How much charge puts ClLi¹⁹⁺'s 2pπ level at −50?

An electron in ℝ³ has H = −½Δ − λ(17/r_A + 3/r_B) in atomic units, with A and B fixed 0.15 apart. 2pπ is the lowest level with axial angular momentum 1. We enclose the coupling λ at which its energy is −50.

Bounds are rounded outwards (lower ones down, upper ones up), and the denominator ⟨P·WP⟩ is rounded down. Gaps come from the printed bounds.

Put ξ = (r_A+r_B)/0.15, η = (r_B−r_A)/0.15 and ψ = (x+iy)e^(−0.75ξ)P(ξ,η), with AB along z. Times 2r_Ar_B, the equation becomes LP = λWP, with W = 3ξ + 2.1η ≥ 0.9 and
LP = −(ξ²−1)(P_ξξ − 1.5P_ξ) − 4ξ(P_ξ − 0.75P) − (1−η²)(P_ηη − 0.5625P) + 4ηP_η.
L is symmetric for the weight [(ξ²−1)(1−η²)]e^(−1.5ξ), under which ξ and η are independent, with ⟨ξ⟩ = 13/5, ⟨ξ²⟩ = 119/15, ⟨η²⟩ = 1/5, ⟨η⁴⟩ = 3/35, ⟨η⁶⟩ = 1/21 and ⟨η⁸⟩ = 1/33.

λ is the lowest eigenvalue of this problem, and Temple's bound needs a floor ρ under the second. The values of 1/λ are the eigenvalues of the attraction relative to −½Δ + 50. For one charge Z they are (1/10)Z times 1/2 (once), 1/3, 1/4, …, from hydrogen's levels at m = 1. By Weyl's inequality, the sum's second is at most A's second plus B's first. So 1/λ₂ ≤ (17/10)(1/3) + (3/10)(1/2), and ρ = 60/43 will do. Adding the two top ones already gives λ ≥ 1.

L acts as
L(1) = 0.5625 + 3ξ − 0.5625η²,
L(η) = 4.5625η + 3ξη − 0.5625η³,
L(η²) = −2 + 10.5625η² + 3ξη² − 0.5625η⁴,
so P = 5 + 3η + η² has LP = 0.8125 + 15ξ + 13.6875η + 9ξη + 7.75η² + 3ξη² − 1.6875η³ − 0.5625η⁴ and WP = 15ξ + 10.5η + 9ξη + 6.3η² + 3ξη² + 2.1η³.
Then ⟨P·LP⟩/⟨P·WP⟩ ≈ 245.4586/238.9885, the mean, is between 1.02707 and 1.02708, so λ ≤ 1.02708. The residual f = LP − 1.03WP is
0.8125 − 0.45ξ + 2.8725η − 0.27ξη + 1.261η² − 0.09ξη² − 3.8505η³ − 0.5625η⁴.
Averaged over η, f² is about 1.530 − 1.091ξ + 0.2340ξ², and its exact coefficients give ⟨f²⟩ ≤ 0.551. The variance is at most ⟨f²/W⟩/⟨P·WP⟩, and W ≥ 0.9 puts that under 0.551/(0.9×238.9885) ≤ 0.00257. Temple's bound, mean − variance/(ρ − mean), is λ ≥ 1.02707 − 0.00257/(60/43 − 1.02708) ≥ 1.0200.

Goerisch's device recovers what W ≥ 0.9 wastes: for any polynomial w, ⟨f²/W⟩ ≤ 2⟨fw⟩ − ⟨Ww²⟩ + ⟨(f−Ww)²⟩/0.9. From 0.613 at w = 0, the best w of degrees (0,1) in ξ and η gives 0.425 (λ ≥ 1.02224), (1,2) gives 0.267 (λ ≥ 1.02403), (1,4) gives 0.113 (λ ≥ 1.02578), (2,6) gives 0.0791 (λ ≥ 1.02617) and (4,8) gives 0.0686 (λ ≥ 1.02629).

At w = 0, dropping any term but the 5 from 5 + 3η + η² leaves [0.55, 1.06] without 3η and [0.964, 1.030] without η².

Lehmann's method maximizes Temple's bound over all P of given degrees in ξ and η, still with ρ = 60/43. The small w has the same degrees as P, and the large w, which the gap refers to, one more in ξ and two more in η. Each row raises whichever degree turns out to help more.
degrees | λ ≥ (small w) | λ ≥ (large w) | λ ≤ | gap/λ | time
(0,0) | 0.635 | 0.978 | 1.058 | 7.8% | 1 ms
(0,1) | 0.9938 | 1.0211 | 1.0286 | 0.73% | 2 ms
(0,2) | 1.0231 | 1.0259 | 1.0270 | 0.11% | 3 ms
(1,2) | 1.02559 | 1.02645 | 1.02682 | 0.036% | 7 ms
(1,3) | 1.02638 | 1.02663 | 1.02679 | 0.016% | 10 ms
(2,3) | 1.026661 | 1.026731 | 1.026771 | 0.0039% | 20 ms
(3,3) | 1.026724 | 1.026754 | 1.026769 | 0.0015% | 40 ms
(4,3) | 1.0267412 | 1.0267611 | 1.0267681 | 0.00068% | 70 ms
(4,4) | 1.0267604 | 1.0267645 | 1.0267678 | 0.00032% | 0.1 s

By scaling, charges 17 and 3 at the distance 0.15λ have the energy (−50)/λ². By the virial theorem, distance times energy falls as they part, so ClLi¹⁹⁺ at 0.15 has 2pπ above (−50)/1.026764 ≥ −48.70.